Effective mass along ∇z from the ground state's density, in a monoclinic lattice with space group P2/c

In the infinite continuum, H = −∇² + (∇²√ρ)/√ρ has ground state √ρ, where

ρ = 1 + 0.15 C₁ − 0.35 C₂ − 0.5 C₃
C₁ = cos y
C₂ = cos x
C₃ = sin y sin z

The coordinates are the phases of the reciprocal basis vectors, in which ∇² = ∂x² + 0.5∂x∂z + 0.75∂y² + 2∂z². For small k along ∇z the lowest band is φ|k|². Bound φ = m/m*, which is also a mean-field condensate's superfluid fraction at this density.

Bounds are rounded outwards (lower ones down, upper ones up). Percentages come from the printed numbers.

For periodic u, the state √ρ exp(iκ(z + u)) has energy κ²J, where J = ⟨ρ|∇(z + u)|²⟩ is a mean over the cell. The best u is exact to order κ², so φ = min J/2. Subdividing the cell proves 0.12 ≤ ρ ≤ 1.88, so φ ≥ 0.12. By Cauchy–Schwarz, any conserved current also gives a lower bound. A uniform one gives φ ≥ 1/⟨1/ρ⟩ ≥ 0.81. At fixed z, ρ averages to 1, so no u(z) improves on φ ≤ 1.

Any u has a residual r = ∇·ρ∇(z + u), and correcting it would lower J by exactly ⟨r (−∇·ρ∇)⁻¹ r⟩. Replacing ρ there by its extremes puts the minimum between J − R/0.12 and J − R/1.88, where R = ⟨r (−∇²)⁻¹ r⟩. These nine waves are needed, with −∇²f = tf:

wave | t | mean square
f₁ = sin x | 1 | 1/2
f₂ = sin y cos z | 2.75 | 1/4
f₃ = sin x cos y | 1.75 | 1/4
f₄ = cos(x − z) sin y | 3.25 | 1/4
f₅ = sin 2x | 4 | 1/2
f₆ = cos(x + z) sin y | 4.25 | 1/4
f₇ = sin 2y cos z | 5 | 1/4
f₈ = sin 2z | 8 | 1/2
f₉ = cos 2y sin 2z | 11 | 1/4

∇z·∇C₁ = 0, ∇z·∇C₂ = −0.25 f₁ and ∇z·∇C₃ = 2 f₂. So u = 0 has r = 0.0875 f₁ − f₂ and R = 0.0875²×(1/2)/1 + 1²×(1/4)/2.75 ≈ 0.09474, giving 0.605 ≤ φ ≤ 0.975, which gains nothing from below. Next vary u in f₁ and f₂.

−∇·(C₁∇f₁) = f₃
−∇·(C₂∇f₁) = f₅
−∇·(C₃∇f₁) = (3/8) f₄ − (5/8) f₆
−∇·(C₁∇f₂) = (7/4) f₇
−∇·(C₂∇f₂) = (5/4) f₄ + (3/2) f₆
−∇·(C₃∇f₂) = f₈ − (11/8) f₉

With coefficients c₁ and c₂, J = 2 − 0.0875 c₁ + 0.5 c₂ + 0.5 c₁² + 0.6875 c₂². Near its minimum, u = 0.09 f₁ − 0.36 f₂ has J ≈ 1.9053 and
r = −0.0025 f₁ − 0.01 f₂ − 0.0135 f₃ − 0.140625 f₄ + 0.0315 f₅ − 0.217125 f₆ + 0.0945 f₇ − 0.18 f₈ + 0.2475 f₉.
Then R ≈ 0.00832 (its largest parts being 33% from f₆, 24% from f₈ and 18% from f₄), so 0.917 ≤ φ ≤ 0.951. The best u has the symmetry of ∇z·∇ρ, and all such waves up to a cutoff give:

symmetrized waves in u | J/2 ≤ | φ ≥ | φ ≤ | width/(1 − φ) | time
3 with t ≤ 2.75 | 0.953 | 0.917 | 0.951 | 64% | 0.8 ms
7 with t ≤ 4.25 | 0.951 | 0.930 | 0.950 | 38% | 0.6 ms
18 with t ≤ 8 | 0.9486 | 0.9390 | 0.9480 | 17% | 0.7 ms
40 with t ≤ 13 | 0.9473 | 0.9454 | 0.9472 | 3.4% | 1 ms
90 with t ≤ 22 | 0.94700 | 0.94656 | 0.94697 | 0.77% | 2 ms
203 with t ≤ 38 | 0.946912 | 0.946849 | 0.946908 | 0.11% | 4 ms
447 with t ≤ 64.75 | 0.9468985 | 0.9468910 | 0.9468981 | 0.013% | 11 ms

So 1.0560798 ≤ m*/m ≤ 1.0560878. Second order in ρ − 1 gives 1 − 0.09474/2, which is provably too high, by about 11% of 1 − φ. Along ∇x, φ lies in [0.9329, 0.9330], so that direction is heavier. Along ∇y, φ lies in [0.9690, 0.9691], so that direction is lighter.

Changing the modulation gives:

ρ | second order | certified φ
1 + 0.075 C₁ − 0.175 C₂ − 0.25 C₃ | 0.9882 | [0.9878, 0.9879]
1 − 0.35 C₂ − 0.5 C₃ | 0.9526 | [0.9473, 0.9474]
1 + 0.15 C₁ − 0.5 C₃ | 0.9545 | [0.9523, 0.9524]
1 + 0.15 C₁ − 0.35 C₂ | 0.9981 | [0.9980, 0.9981]